A particle in a convex octagon

The vertices are A(0, 0), B(7, 0), C(9, 3), D(9, 4), E(8, 5), F(4, 4), G(1, 3) and H(0, 1). Bound the lowest eigenvalue λ of the continuum −∇² with hard walls.

Bounds are rounded outwards (lower ones down, upper ones up), and mean energies are rounded up. Gaps and errors come from the printed bounds.

Each side has a linear function d that vanishes on it, and a point's distance from it is d/|∇d|.

side | function | length | value at (5, 2) | length/distance
AB | d₁ = y | 7 | 2 | 7/2
BC | d₂ = 2y + 21 − 3x | √13 | 10 | 13/10
CD | d₃ = 9 − x | 1 | 4 | 1/4
DE | d₄ = 13 − x − y | √2 | 6 | 1/3
EF | d₅ = x + 12 − 4y | √17 | 9 | 17/9
FG | d₆ = x + 8 − 3y | √10 | 7 | 10/7
GH | d₇ = 2x + 1 − y | √5 | 9 | 5/9
HA | d₈ = x | 1 | 5 | 1/5

The area is S = 32, the perimeter P = 23.541, and the last column adds up to Q = 9.4563. As 10d₁ + d₂ + 3d₅ = 57, the inradius is R ≤ 57/(10 + √13 + 3√17) ≤ 2.195. With j = 2.4048255… the first zero of J₀, the classical inequalities for convex regions give:

name | inequality | bound
Hersch | λ ≥ (π/2R)² | 0.5121
Makai | λ ≥ (πP/4S)² | 0.3338
Faber–Krahn | λ ≥ πj²/S | 0.5677
Pólya–Szegő | λ ≤ j²Q/2S | 0.8545
Pólya | λ ≤ (πP/2S)² | 1.336

Next, |∇ψ|² = (1/15)(∂xψ − 3∂yψ)² + (5/6)(∂xψ)² + (1/10)(∂xψ + 2∂yψ)². The longest chords in these directions are (19/13)×(1, −3) (between B and (72/13, 57/13)), 8×(1, 0) (between G and C) and (5/2)×(1, 2) (between E and (11/2, 0)). On a chord t×v, the squared derivative along v costs at least π²/t², so λ ≥ π²(169/5415 + 5/384 + 2/125) ≥ 0.5944.

Barta's bound is the infimum of −∇²φ/φ for a positive φ. With φ = d₁^0.9 d₂^0.2 d₃^0.8 d₄^0.3 d₅^0.8 d₆^0.1 d₇^0.2 d₈^0.8 that ratio is

0.09/d₁² + 2.08/d₂² + 0.16/d₃² + 0.42/d₄² + 2.72/d₅² + 0.9/d₆² + 0.8/d₇² + 0.16/d₈² − 0.72/(d₁d₂) + 0.54/(d₁d₄) + 5.76/(d₁d₅) + 0.54/(d₁d₆) + 0.36/(d₁d₇) − 0.96/(d₂d₃) − 0.12/(d₂d₄) + 3.52/(d₂d₅) + 0.36/(d₂d₆) + 0.64/(d₂d₇) + 0.96/(d₂d₈) − 0.48/(d₃d₄) + 1.28/(d₃d₅) + 0.16/(d₃d₆) + 0.64/(d₃d₇) + 1.28/(d₃d₈) − 1.44/(d₄d₅) − 0.12/(d₄d₆) + 0.12/(d₄d₇) + 0.48/(d₄d₈) − 2.08/(d₅d₆) − 1.92/(d₅d₇) − 1.28/(d₅d₈) − 0.2/(d₆d₇) − 0.16/(d₆d₈) − 0.64/(d₇d₈).

Exact Bernstein coefficients on 18 triangles show it to be at least 0.535. At (5.8, 2.3), where d = (2.3, 8.2, 3.2, 4.9, 8.6, 6.9, 10.3, 5.8), it is 0.5368. This bound is below Faber–Krahn's.

Crouzeix–Raviart elements prove λ₂ ≥ 1.28, so Temple's bound is mean − variance/(1.28 − mean). The trial states are d₁d₂d₃d₄d₅d₆d₇d₈ times a polynomial. The mean energy and variance below belong to the polynomial that is best for Temple, and Rayleigh's upper bound has its own.

degree | terms | mean | variance | Temple | Rayleigh | gap/Rayleigh | time
0 | 1 | 1.112 | 1.09 | no bound | 1.112 | – | 10 ms
1 | 3 | 0.9094 | 0.427 | no bound | 0.8849 | – | 10 ms
2 | 6 | 0.8758 | 0.411 | no bound | 0.8275 | – | 10 ms
4 | 15 | 0.8740 | 0.377 | no bound | 0.7916 | – | 30 ms
6 | 28 | 0.8698 | 0.3548 | 0.0048 | 0.7788 | 99% | 40 ms
8 | 45 | 0.8629 | 0.33045 | 0.0706 | 0.7736 | 91% | 80 ms

Lehmann–Goerisch with 1041 quintic finite-element functions gives 0.7685695 ≤ λ ≤ 0.7685705. Measured from the latter, Temple's error at degree 8 is about 140 times Rayleigh's. At F, with 175.6°, ψ grows as r^1.03, but these polynomials as r².